Three-index conditions on a few orbitals: nitryl fluoride (NO₂F), (10e, 9o)

The model geometry is planar C2v, with these bond lengths in Å: N–F 1.43; each N–O 1.17. Angle: O1–N–O2 135°. H is the Coulomb Hamiltonian of 10 electrons in the 9 natural orbitals of a ¹A₁ CASSCF/cc-pVDZ solution, with 11 inner orbitals (6 a₁, 1 b₁, 4 b₂) kept full. This finite model is defined by its integrals in double precision, and its lower bounds say nothing about the continuum.

Orbitals (C2v labels; main atomic weights):
1 (a₁): σ(N–O); O 2p 53%, N 2s 41%
2 (b₁): π(N–O); N 2p 55%, O 2p 44%
3 (b₂): σ(N–O); O 2p 59%, N 2p 39%
4 (a₁): σ(N–F); F 2p 63%, N 2p 28%
5 (a₂): nonbonding π; O 2p 99%
6 (b₁): π*(N–O); O 2p 54%, N 2p 44%
7 (a₁): σ*(N–F); F 2p 31%, N 2s 25%, N 2p 23%
8 (a₁): σ*(N–O); O 2p 35%, N 2p 26%, N 2s 21%
9 (b₂): σ*(N–O); N 2p 42%, O 2p 34%

The determinant Φ with occupations |222220000⟩ lies at −303.4283 hartree. E is H's lowest singlet eigenvalue, in millihartree (mEh) from there, and −E will be called the correlation energy. On which orbitals must T1 and T2′ be imposed to mend the DQG lower bound?

Energy bounds are rounded outwards (lower ones down, upper ones up). The gaps and percentages that follow come from the printed numbers.

⟨H⟩ is linear in the one- and two-electron density matrices (the moments), so its minimum under conditions that every state obeys is a lower bound, here certified in interval arithmetic. The minimizing moments are called the optimum. With annihilators a, occupations n = a†a and their total N, ⟨B†B⟩ ≥ 0 for any linear combination B of monomials aa (D), a†a† (Q) or a†a (G). For aaa (T1) or a†aa (T2), the three-electron terms cancel in ⟨B†B + BB†⟩ ≥ 0. T2′ is ⟨B†B + CC†⟩ ≥ 0, where C is of type a†aa and B adds single annihilators to it. The moments are spin-invariant, and obey the sum rules ⟨X(N − 10)⟩ = ⟨XS_z⟩ = 0 for X = 1 or a†a.

Full CI (1,380 ¹A₁ functions) gives a state Ψ with the leading weights |222220000⟩ 0.906, |222202000⟩ 0.027, |222020200⟩ 0.019, |221211010⟩ 0.0061, |211221001⟩ 0.0057, |202222000⟩ 0.0051 and occupations 1.982, 1.973, 1.971, 1.948, 1.930, 0.096, 0.054, 0.025, 0.020. Ψ proves E ≤ −180.679 and is numerically exact, so a lower bound's gap to that is its own slack. DQG gives E ≥ −205.8 in 0.6 s, a gap of 25.121 mEh, or 14% of the correlation energy.

Restricted to k orbitals, T1 and T2′ are matrices with one row for each operator, or k(2k² − k + 1) spin-adapted rows. The DQG optimum, with (uncertified) occupations 1.975, 1.962, 1.969, 1.944, 1.917, 0.112, 0.063, 0.032, 0.026, violates them by over 10⁻⁵ on 6 of the 36 pairs, 44 of the 84 triples and 110 of the 126 quadruples of orbitals. An eigenvalue is the least value of a condition's mean square over B with coefficients of norm 1. Each line below adds the conditions on one of the most violated sets to DQG, or on all sets of a size at once, as separate matrices.
orbitals | rows | lowest eigenvalue | E ≥ | DQG gap closed
{1,9} | 14 | −0.0020 | −205.8 | 0%
{1,6} | 14 | −0.00027 | −205.8 | 0%
{1,4,8} | 48 | −0.0048 | −205.4 | 1.6%
{1,4,9} | 48 | −0.0038 | −205.7 | 0.4%
{1,2,8} | 48 | −0.0035 | −205.7 | 0.4%
{1,4,7,8} | 116 | −0.011 | −203.3 | 10%
{1,4,8,9} | 116 | −0.0061 | −205.1 | 2.8%
{1,2,7,8} | 116 | −0.0057 | −205.4 | 1.6%
{1,4,6,8} | 116 | −0.0053 | −205.3 | 2.0%
all pairs | 504 | – | −205.8 | 0%
all triples | 4032 | – | −204.7 | 4.4%

Now grow the best of those quadruples, 1 [σ(N–O)], 4 [σ(N–F)], 7 [σ*(N–F)] and 8 [σ*(N–O)], by adding each time the orbital that exposes the lowest eigenvalue. The DQG optimum violates T1 on the set. Take B₁ = a₈↑a₄↑a₁↓ and B₂ = a₇↑a₄↑a₁↓ (braces are anticommutators).
rounded mean of | Ψ | DQG
{B₁†, B₁} = n₁↓n₄↑n₈↑ + (1−n₁↓)(1−n₄↑)(1−n₈↑) = 1 − n₁↓ − n₄↑ − n₈↑ + n₁↓n₄↑ + n₁↓n₈↑ + n₄↑n₈↑ | 0.0080 | 0.0058
{B₂†, B₂} = n₁↓n₄↑n₇↑ + (1−n₁↓)(1−n₄↑)(1−n₇↑) | 0.0041 | 0.0047
{B₁†, B₂} = [n₁↓n₄↑ − (1−n₁↓)(1−n₄↑)]a†₈↑a₇↑ = −(1 − n₁↓ − n₄↑)a†₈↑a₇↑ | 0.0051 | 0.0079
In the last column the cross term's size exceeds the Cauchy–Schwarz limit √(0.0058×0.0047) = 0.0052. For B = B₁ − B₂, ⟨B†B + BB†⟩ = 0.0058 + 0.0047 − 2×0.0079 = −0.0053, against 0.0019 in Ψ.
The DQG optimum violates T2′ on the set. Take B₁ = a†₁↓a₈↑a₁↑ and B₂ = a†₁↓a₇↑a₁↑.
rounded mean of | Ψ | DQG
{B₁†, B₁} = n₁↑(1−n₁↓)n₈↑ + (1−n₁↑)n₁↓(1−n₈↑) = n₁↓ − n₁↑n₁↓ + n₁↑n₈↑ − n₁↓n₈↑ | 0.0049 | 0.0016
{B₂†, B₂} = n₁↑(1−n₁↓)n₇↑ + (1−n₁↑)n₁↓(1−n₇↑) | 0.0056 | −0.0001
{B₁†, B₂} = [n₁↑(1−n₁↓) − (1−n₁↑)n₁↓]a†₈↑a₇↑ = (n₁↑ − n₁↓)a†₈↑a₇↑ | −0.0016 | −0.0019
The last column's −0.0001 for B₂ is already impossible, and the cross term makes it worse. For B = B₁ + B₂, ⟨B†B + BB†⟩ = 0.0016 − 0.0001 − 2×0.0019 = −0.0023, against 0.0073 in Ψ. With 116 rows on {1,4,7,8} (0.7 s), E ≥ −203.3: 10% of the DQG gap is closed.

Adding orbital 2, 3, 5, 6 or 9 would expose an eigenvalue of −0.0045, −0.0032, −0.0034, −0.0027 or −0.0021, so 2 [π(N–O)] is next. The previous optimum violates T1 on the enlarged set. Take B₁ = a₈↑a₄↑a₂↑ and B₂ = a₇↑a₄↑a₂↑.
rounded mean of | Ψ | optimum
{B₁†, B₁} = n₂↑n₄↑n₈↑ + (1−n₂↑)(1−n₄↑)(1−n₈↑) = 1 − n₂↑ − n₄↑ − n₈↑ + n₂↑n₄↑ + n₂↑n₈↑ + n₄↑n₈↑ | 0.00889 | 0.00992
{B₂†, B₂} = n₂↑n₄↑n₇↑ + (1−n₂↑)(1−n₄↑)(1−n₇↑) | 0.00393 | 0.00203
{B₁†, B₂} = [n₂↑n₄↑ − (1−n₂↑)(1−n₄↑)]a†₈↑a₇↑ = −(1 − n₂↑ − n₄↑)a†₈↑a₇↑ | 0.00529 | 0.00488
In the last column the cross term's size exceeds the Cauchy–Schwarz limit √(0.00992×0.00203) = 0.00449. For B = B₁ − 2B₂, ⟨B†B + BB†⟩ = 0.00992 + 4×0.00203 − 4×0.00488 = −0.00148, against 0.00345 in Ψ.
The previous optimum violates T2′ on the enlarged set. Take B₁ = a†₂↓a₄↑a₁↑, B₂ = a†₁↓a₄↑a₂↑ and B₃ = a†₄↓a₄↑a₂↑.
rounded mean of | Ψ | optimum
{B₁†, B₁} = n₁↑(1−n₂↓)n₄↑ + (1−n₁↑)n₂↓(1−n₄↑) = n₂↓ − n₁↑n₂↓ + n₁↑n₄↑ − n₂↓n₄↑ | 0.0100 | 0.0089
{B₂†, B₂} = (1−n₁↓)n₂↑n₄↑ + n₁↓(1−n₂↑)(1−n₄↑) | 0.0065 | 0.0053
{B₃†, B₃} = n₂↑n₄↑(1−n₄↓) + (1−n₂↑)(1−n₄↑)n₄↓ | 0.0022 | 0.0012
{B₁†, B₂} = −[n₄↑ + (1−n₄↑)]a†₁↑a†₁↓a₂↓a₂↑ = −a†₁↑a†₁↓a₂↓a₂↑ | −0.0024 | −0.0046
{B₁†, B₃} = −[n₄↑ + (1−n₄↑)]a†₁↑a†₄↓a₂↓a₂↑ = −a†₁↑a†₄↓a₂↓a₂↑ | 0.0001 | 0.0016
{B₂†, B₃} = −[n₂↑n₄↑ − (1−n₂↑)(1−n₄↑)]a†₄↓a₁↓ = (1 − n₂↑ − n₄↑)a†₄↓a₁↓ | 0.0016 | 0.0020
For B = B₁ + B₂ − 2B₃, the last column gives ⟨B†B + BB†⟩ = 0.0089 + 0.0053 + 4×0.0012 − 2×0.0046 − 4×0.0016 − 4×0.0020 = −0.0046, against 0.0137 in Ψ. With 230 rows on {1,2,4,7,8} (0.9 s), E ≥ −202.9: 12% of the DQG gap is closed.

Adding orbital 3, 5, 6 or 9 would expose an eigenvalue of −0.0036, −0.0035, −0.010 or −0.0024, so 6 [π*(N–O)] is next. The previous optimum violates T1 on the enlarged set. Take B₁ = a₇↑a₆↑a₁↑, B₂ = a₈↑a₇↑a₂↑ and B₃ = a₈↑a₆↑a₁↑.
rounded mean of | Ψ | optimum
{B₁†, B₁} = n₁↑n₆↑n₇↑ + (1−n₁↑)(1−n₆↑)(1−n₇↑) = 1 − n₁↑ − n₆↑ − n₇↑ + n₁↑n₆↑ + n₁↑n₇↑ + n₆↑n₇↑ | 0.00657 | 0.01242
{B₂†, B₂} = n₂↑n₇↑n₈↑ + (1−n₂↑)(1−n₇↑)(1−n₈↑) | 0.01118 | 0.01007
{B₃†, B₃} = n₁↑n₆↑n₈↑ + (1−n₁↑)(1−n₆↑)(1−n₈↑) | 0.00528 | 0.00349
{B₁†, B₂} = −[n₇↑ + (1−n₇↑)]a†₁↑a†₆↑a₈↑a₂↑ = −a†₁↑a†₆↑a₈↑a₂↑ | 0.00577 | 0.00695
{B₁†, B₃} = [n₁↑n₆↑ − (1−n₁↑)(1−n₆↑)]a†₇↑a₈↑ = −(1 − n₁↑ − n₆↑)a†₇↑a₈↑ | −0.00138 | 0.00097
{B₂†, B₃} = [n₈↑ + (1−n₈↑)]a†₂↑a†₇↑a₆↑a₁↑ = a†₂↑a†₇↑a₆↑a₁↑ | −0.00423 | −0.00495
For B = B₁ − 2B₂ − 2B₃, the last column gives ⟨B†B + BB†⟩ = 0.01242 + 4×0.01007 + 4×0.00349 − 4×0.00695 − 4×0.00097 − 8×0.00495 = −0.00462, against 0.02101 in Ψ.
The previous optimum violates T2′ on the enlarged set. Take B₁ = a†₂↓a₄↓a₄↑, B₂ = a†₂↓a₄↑a₁↓ and B₃ = a†₆↓a₇↓a₄↑.
rounded mean of | Ψ | optimum
{B₁†, B₁} = (1−n₂↓)n₄↑n₄↓ + n₂↓(1−n₄↑)(1−n₄↓) = n₂↓ − n₂↓n₄↑ − n₂↓n₄↓ + n₄↑n₄↓ | 0.0349 | 0.0379
{B₂†, B₂} = n₁↓(1−n₂↓)n₄↑ + (1−n₁↓)n₂↓(1−n₄↑) | 0.0124 | 0.0131
{B₃†, B₃} = n₄↑(1−n₆↓)n₇↓ + (1−n₄↑)n₆↓(1−n₇↓) | 0.0050 | 0.0017
{B₁†, B₂} = −[(1−n₂↓)n₄↑ − n₂↓(1−n₄↑)]a†₄↓a₁↓ = (n₂↓ − n₄↑)a†₄↓a₁↓ | 0.0020 | 0.0005
{B₁†, B₃} = [n₄↑ + (1−n₄↑)]a†₄↓a†₆↓a₇↓a₂↓ = a†₄↓a†₆↓a₇↓a₂↓ | 0.0052 | 0.0086
{B₂†, B₃} = −[n₄↑ + (1−n₄↑)]a†₁↓a†₆↓a₇↓a₂↓ = −a†₁↓a†₆↓a₇↓a₂↓ | 0.0042 | 0.0050
For B = B₁ + B₂ − 3B₃, the last column gives ⟨B†B + BB†⟩ = 0.0379 + 0.0131 + 9×0.0017 + 2×0.0005 − 6×0.0086 − 6×0.0050 = −0.0143, against 0.0399 in Ψ. With 402 rows on {1,2,4,6,7,8} (1.5 s), E ≥ −200.15: 22% of the DQG gap is closed.

Adding orbital 3, 5 or 9 would expose an eigenvalue of −0.0040, −0.0049 or −0.0016, so 5 [nonbonding π] is next. With 644 rows on {1,2,4,5,6,7,8} (2.2 s), E ≥ −198.03: 31% of the DQG gap is closed.

Adding orbital 3 or 9 would expose an eigenvalue of −0.0049 or −0.0043, so 3 [σ(N–O)] is next. With 968 rows on {1,2,3,4,5,6,7,8} (4.2 s), E ≥ −194.03: 47% of the DQG gap is closed.

Orbital 9 [σ*(N–O)] comes last. With 1,386 rows on {1,2,3,4,5,6,7,8,9} (8.6 s), E ≥ −181.675: 96% of the DQG gap is closed, and 0.996 mEh (0.55% of the correlation energy) is left.

Leaving one orbital out loses part of the full gain, from DQG to T1 and T2′ on all orbitals:
orbital | occupation in Ψ | E ≥ | share of the full gain lost
1 [σ(N–O)] | 1.982 | −196.20 | 60%
2 [π(N–O)] | 1.973 | −194.56 | 53%
3 [σ(N–O)] | 1.971 | −194.80 | 54%
4 [σ(N–F)] | 1.948 | −192.66 | 46%
5 [nonbonding π] | 1.930 | −190.79 | 38%
6 [π*(N–O)] | 0.096 | −192.60 | 45%
7 [σ*(N–F)] | 0.054 | −195.05 | 55%
8 [σ*(N–O)] | 0.025 | −196.35 | 61%
9 [σ*(N–O)] | 0.020 | −194.03 | 51%